Concavity between exact solutions for a sextic potential in four dimensions

(a) A particle in four dimensions has H = −∇² + V with V = r⁶ + 2r⁴ − 41r²/3 (ħ²/2m = 1). E₀ is its lowest energy with angular momentum ℓ = 1. Enclose E₀ using nearby potentials whose lowest states are known in closed form.
(b) As in (a), with V = 4r⁶ + 4r⁴ − 85r²/3.
(c) As in (a), with V = 9r⁶ + 6r⁴ − 43r².

Bounds, including those on roots, are rounded outwards (lower ones down, upper ones up). Gaps and percentages come from the rounded numbers as printed.

(a) Writing ψ = rYf(r), with Y a spherical harmonic, makes f a radial function in 6 dimensions, with ∇²f = f″ + 5f′/r and weight r⁵.

Let λ be the coefficient of r² in V, here −41/3. The lowest level E(λ) is a minimum of linear functions, so it is concave. With φ = e^(−r⁴/4 − r²/2),
  Hφ = [(λ + 7)r² + 6]φ
  H(r²φ) = [(λ + 11)r⁴ + 10r² − 12]φ
  H(r⁴φ) = [(λ + 15)r⁶ + 14r⁴ − 32r²]φ
  H(r⁶φ) = [(λ + 19)r⁸ + 18r⁶ − 60r⁴]φ
At λ = −4N − 7, H keeps polynomials of degree N in r², times φ. The N + 1 eigenfunctions so found have at most N nodes, so they are the lowest.

N = 0, λ = −7: E = 6.

N = 1, λ = −11: the matrix [[6, −12], [−4, 10]] has the characteristic polynomial E² − 16E + 12, with lowest root 8 − 2√13, between 0.7888 and 0.7889.

N = 2, λ = −15: the matrix [[6, −12, 0], [−8, 10, −32], [0, −4, 14]] has the characteristic polynomial E³ − 30E² + 60E + 1272, with lowest root between −5.2181 and −5.218.

N = 3, λ = −19: the matrix [[6, −12, 0, 0], [−12, 10, −32, 0], [0, −8, 14, −60], [0, 0, −4, 18]] has the characteristic polynomial E⁴ − 48E³ + 184E² + 8640E − 28656, with lowest root between −12.0913 and −12.0912.

The chord from N = 1 to 2 lies under the curve, so E₀ ≥ (1/3)(0.7888) + (2/3)(−5.2181) ≥ −3.2158. The chord from N = 3 to 2, continued, lies over it: E₀ ≤ (4/3)(−5.218) − (1/3)(−12.0913) ≤ −2.9269. The chord from N = 0 to 1, continued, lies over it: E₀ ≤ (5/3)(0.7889) − (2/3)(6) ≤ −2.6851.

A rough trial state does no better. Take f = φ = r³ e^(−2r²), so that f′/φ = 3/r − 4r. Averaging over the normalized φ², ⟨rⁿ⁺²⟩/⟨rⁿ⟩ = (n + 12)/8, so ⟨1/r²⟩ = 4/5, ⟨r²⟩ = 3/2, ⟨r⁴⟩ = 21/8 and ⟨r⁶⟩ = 21/4. Then
  kinetic = ⟨16r² − 24 + 9/r²⟩ = 24 − 24 + 36/5 = 36/5
  potential = ⟨r⁶ + 2r⁴ − 41r²/3⟩ = 21/4 + 21/4 − 41/2 = −10
and E₀ ≤ 36/5 − 10 = −14/5 = −2.8.

So −3.2158 ≤ E₀ ≤ −2.9269, a gap of 3.0% of the height above the bottom of the well (9.53). Numerically (uncertified) E₀ ≈ −3.12202. On the same scale the lower bound misses it by 0.98%, and the upper bounds −2.9269, −2.6851 and −2.8000 by 2.0%, 4.6% and 3.4%.

(b) Let λ be the coefficient of r² in V, here −85/3. With φ = e^(−r⁴/2 − r²/2),
  Hφ = [(λ + 15)r² + 6]φ
  H(r²φ) = [(λ + 23)r⁴ + 10r² − 12]φ
  H(r⁴φ) = [(λ + 31)r⁶ + 14r⁴ − 32r²]φ
  H(r⁶φ) = [(λ + 39)r⁸ + 18r⁶ − 60r⁴]φ
At λ = −8N − 15, H keeps polynomials of degree N in r², times φ.

N = 0, λ = −15: E = 6.

N = 1, λ = −23: the matrix [[6, −12], [−8, 10]] has the characteristic polynomial (E + 2)(E − 18), with lowest root −2.

N = 2, λ = −31: the matrix [[6, −12, 0], [−16, 10, −32], [0, −8, 14]] has the characteristic polynomial E³ − 30E² − 164E + 3384, with lowest root between −11.2594 and −11.2593.

N = 3, λ = −39: the matrix [[6, −12, 0, 0], [−24, 10, −32, 0], [0, −16, 14, −60], [0, 0, −8, 18]] has the characteristic polynomial E⁴ − 48E³ − 456E² + 23232E − 3312, with lowest root between −21.8498 and −21.8497.

The chord from N = 1 to 2 lies under the curve, so E₀ ≥ (1/3)(−2) + (2/3)(−11.2594) ≥ −8.173. The chord from N = 3 to 2, continued, lies over it: E₀ ≤ (4/3)(−11.2593) − (1/3)(−21.8498) ≤ −7.7291. The chord from N = 0 to 1, continued, lies over it: E₀ ≤ (5/3)(−2) − (2/3)(6) ≤ −7.3333.

A rough trial state does no better. Take f = φ = r³ e^(−5r²/2), so that f′/φ = 3/r − 5r. Averaging over the normalized φ², ⟨rⁿ⁺²⟩/⟨rⁿ⟩ = (n + 12)/10, so ⟨1/r²⟩ = 1, ⟨r²⟩ = 6/5, ⟨r⁴⟩ = 42/25 and ⟨r⁶⟩ = 336/125. Then
  kinetic = ⟨25r² − 30 + 9/r²⟩ = 30 − 30 + 9 = 9
  potential = ⟨4r⁶ + 4r⁴ − 85r²/3⟩ = 1344/125 + 168/25 − 34 = −2066/125
and E₀ ≤ 9 − 2066/125 = −941/125 = −7.528.

So −8.1730 ≤ E₀ ≤ −7.7291, a gap of 3.3% of the height above the bottom of the well (13.3). Numerically (uncertified) E₀ ≈ −8.02688. On the same scale the lower bound misses it by 1.1%, and the upper bounds −7.7291, −7.3333 and −7.5280 by 2.2%, 5.2% and 3.8%.

(c) Let λ be the coefficient of r² in V, here −43. With φ = e^(−3r⁴/4 − r²/2),
  Hφ = [(λ + 23)r² + 6]φ
  H(r²φ) = [(λ + 35)r⁴ + 10r² − 12]φ
  H(r⁴φ) = [(λ + 47)r⁶ + 14r⁴ − 32r²]φ
  H(r⁶φ) = [(λ + 59)r⁸ + 18r⁶ − 60r⁴]φ
At λ = −12N − 23, H keeps polynomials of degree N in r², times φ.

N = 0, λ = −23: E = 6.

N = 1, λ = −35: the matrix [[6, −12], [−12, 10]] has the characteristic polynomial E² − 16E − 84, with lowest root 8 − 2√37, between −4.1656 and −4.1655.

N = 2, λ = −47: the matrix [[6, −12, 0], [−24, 10, −32], [0, −12, 14]] has the characteristic polynomial E³ − 30E² − 388E + 5496, with lowest root between −15.9461 and −15.946.

N = 3, λ = −59: the matrix [[6, −12, 0, 0], [−36, 10, −32, 0], [0, −24, 14, −60], [0, 0, −12, 18]] has the characteristic polynomial E⁴ − 48E³ − 1096E² + 37824E + 91152, with lowest root between −29.4106 and −29.4105.

The chord from N = 1 to 2 lies under the curve, so E₀ ≥ (1/3)(−4.1656) + (2/3)(−15.9461) ≥ −12.0193. The chord from N = 3 to 2, continued, lies over it: E₀ ≤ (4/3)(−15.946) − (1/3)(−29.4106) ≤ −11.4578. The chord from N = 0 to 1, continued, lies over it: E₀ ≤ (5/3)(−4.1655) − (2/3)(6) ≤ −10.9425.

A rough trial state does no better. Take f = φ = r⁴ e^(−7r²/2), so that f′/φ = 4/r − 7r. Averaging over the normalized φ², ⟨rⁿ⁺²⟩/⟨rⁿ⟩ = (n + 14)/14, so ⟨1/r²⟩ = 7/6, ⟨r²⟩ = 1, ⟨r⁴⟩ = 8/7 and ⟨r⁶⟩ = 72/49. Then
  kinetic = ⟨49r² − 56 + 16/r²⟩ = 49 − 56 + 56/3 = 35/3
  potential = ⟨9r⁶ + 6r⁴ − 43r²⟩ = 648/49 + 48/7 − 43 = −1123/49
and E₀ ≤ 35/3 − 1123/49 = −1654/147 < −11.2517.

So −12.0193 ≤ E₀ ≤ −11.4578, a gap of 3.4% of the height above the bottom of the well (16.3). Numerically (uncertified) E₀ ≈ −11.83342. On the same scale the lower bound misses it by 1.1%, and the upper bounds −11.4578, −10.9425 and −11.2517 by 2.3%, 5.5% and 3.6%.